Quantum bond vibrations in a C₁₉H₁₅ skeleton with one five-membered ring and two six-membered rings

In a Su–Schrieffer–Heeger model without Coulomb terms, 19 π electrons in all, each of spin ½, move on 19 carbon atoms, bonded along 1–2–3–4–5–6–7–8–9–10–11–12–13–14–5, 6–11, 8–15–16–17–18–19–15. The one-electron matrix h has −t on each of the 21 bonds, and each t is the coordinate of its own untruncated oscillator, with the potential (t − 1)²/κ and the quantum ω. In units of an unstrained bond's hopping, κ = 0.6 and ω = 0.2. Enclose the ground energy E, counted from the free oscillators' zero-point energy.

Bounds are rounded outwards (lower ones down, upper ones up), and both terms of a bond's energy are rounded so as to lower it. The tables' gaps come from the printed numbers.

At t = 1, det(x + h) = (x² + x − 1)(x¹⁷ − x¹⁶ − 19x¹⁵ + 18x¹⁴ + 145x¹³ − 129x¹² − 576x¹¹ + 477x¹⁰ + 1289x⁹ − 984x⁸ − 1638x⁷ + 1140x⁶ + 1125x⁵ − 705x⁴ − 364x³ + 203x² + 37x − 18). The occupied Hückel levels are −2.426, −2.156, −1.785, −1.576, −1.351, −1.111, −0.859, −0.618, −0.549, −0.331, the last singly, which give −25.193. A Lewis structure that doubles 2–3, 4–5, 6–7, 8–15, 9–10, 11–12, 13–14, 16–17, 18–19, at t = 1.6, gives E ≤ −9·2.6 = −23.4.

At any geometry the electrons' energy is at least −tr|X|, with X = h − μ, and tr|X| ≤ tr(A + XA⁻¹X)/2 for every matrix A > 0. That is quadratic in the t's, so H lies above a set of softened harmonic oscillators. For μ = 0 and a diagonal A, each atom adds −A/2. A bond gains −ct², with c the mean of 1/A on its two atoms, and its ground energy is −c/(1 − κc) + (ω/2)(√(1 − κc) − 1).
A = 2.1, as in McClelland's bound, gives E ≥ −19·1.05 − 21(0.6667 + 0.0155) = −34.2762. Better, take A = 1.5 on the one atom with one bond, 2 on the 13 atoms with two bonds and 2.4 on the five atoms with three bonds:
one bond of type 1–2: c = 7/12, 1 − κc = 13/20, energy −0.8975 − 0.0194
eight bonds of type 2–2: c = 1/2, 1 − κc = 7/10, energy −0.7143 − 0.0164
nine bonds of type 2–3: c = 11/24, 1 − κc = 29/40, energy −0.6322 − 0.0149
three bonds of type 3–3: c = 5/12, 1 − κc = 3/4, energy −0.5556 − 0.0134
So E ≥ −(1·1.5 + 13·2 + 5·2.4)/2 − 1·0.9169 − 8·0.7307 − 9·0.6471 − 3·0.569 = −34.0434.

From above, relaxing the bonds to t = 1 + κp, with p the bond order, moves the levels to −3.24, −2.90, −2.45, −2.18, −1.85, −1.48, −1.25, −0.94, −0.78, −0.45, at an elastic cost of 4.724. From the unrounded levels, that determinant gives E ≤ −29.873, and mixing in states with one phonon and one electron–hole pair gives E ≤ −29.996 (40 ms). The tables give upper minus lower bound relative to the upper bound's gain over Hückel, here 4.803. The choice A = |X|, with μ at the Fermi level, makes the inequality exact at one geometry, but here μ lies on the half-filled level, so |X| is singular. The first two rows are worked above, and the last bound is a separate certificate with a full matrix A.
A | E ≥ | gap
a number | −34.2762 | 89%
by number of bonds | −34.0434 | 84%
optimized (20 ms) | −30.666 | 14%

The optimized A leaves frequencies of 0.48 to 0.86 times ω. Against the determinant it loses 0.793, 27% of that in the potential's minimum and 73% in zero-point energy, while the phonon admixture gains 0.123. Uncertified:
bonds | relaxed t | mean t in the lower bound
1–2 | 1.53 | 1.52
2–3 | 1.26 | 1.26
3–4 | 1.48 | 1.47
4–5 | 1.28 | 1.27
5–6 | 1.28 | 1.28
5–14 | 1.38 | 1.37
6–7 | 1.37 | 1.36
6–11, 10–11 | 1.30 | 1.31
7–8 | 1.35 | 1.37
8–9 | 1.31 | 1.31
8–15 | 1.29 | 1.26
9–10 | 1.47 | 1.45
11–12 | 1.36 | 1.34
12–13 | 1.40 | 1.40
13–14 | 1.39 | 1.38
15–16, 15–19 | 1.30 | 1.32
16–17, 18–19 | 1.45 | 1.42
17–18 | 1.30 | 1.33

one change | range of relaxed t | E ≥, optimized A | E ≤ | gap
ω = 0.03 | as above | −30.103 | −29.894 | 4.4%
ω = 0.3 | as above | −30.945 | −30.046 | 19%
ω = 0.5 | as above | −31.454 | −30.135 | 27%
ω = 1 | as above | −32.593 | −30.308 | 45%
κ = 0.1 | 1.05 to 1.08 | −26.179 | −25.994 | 23%
κ = 0.2 | 1.09 to 1.17 | −27.098 | −26.795 | 19%
κ = 0.3 | 1.14 to 1.26 | −28.001 | −27.595 | 17%
κ = 1.2 | 1.41 to 2.12 | −35.931 | −34.834 | 11%
κ = 1.5 | 1.47 to 2.42 | −38.562 | −37.275 | 11%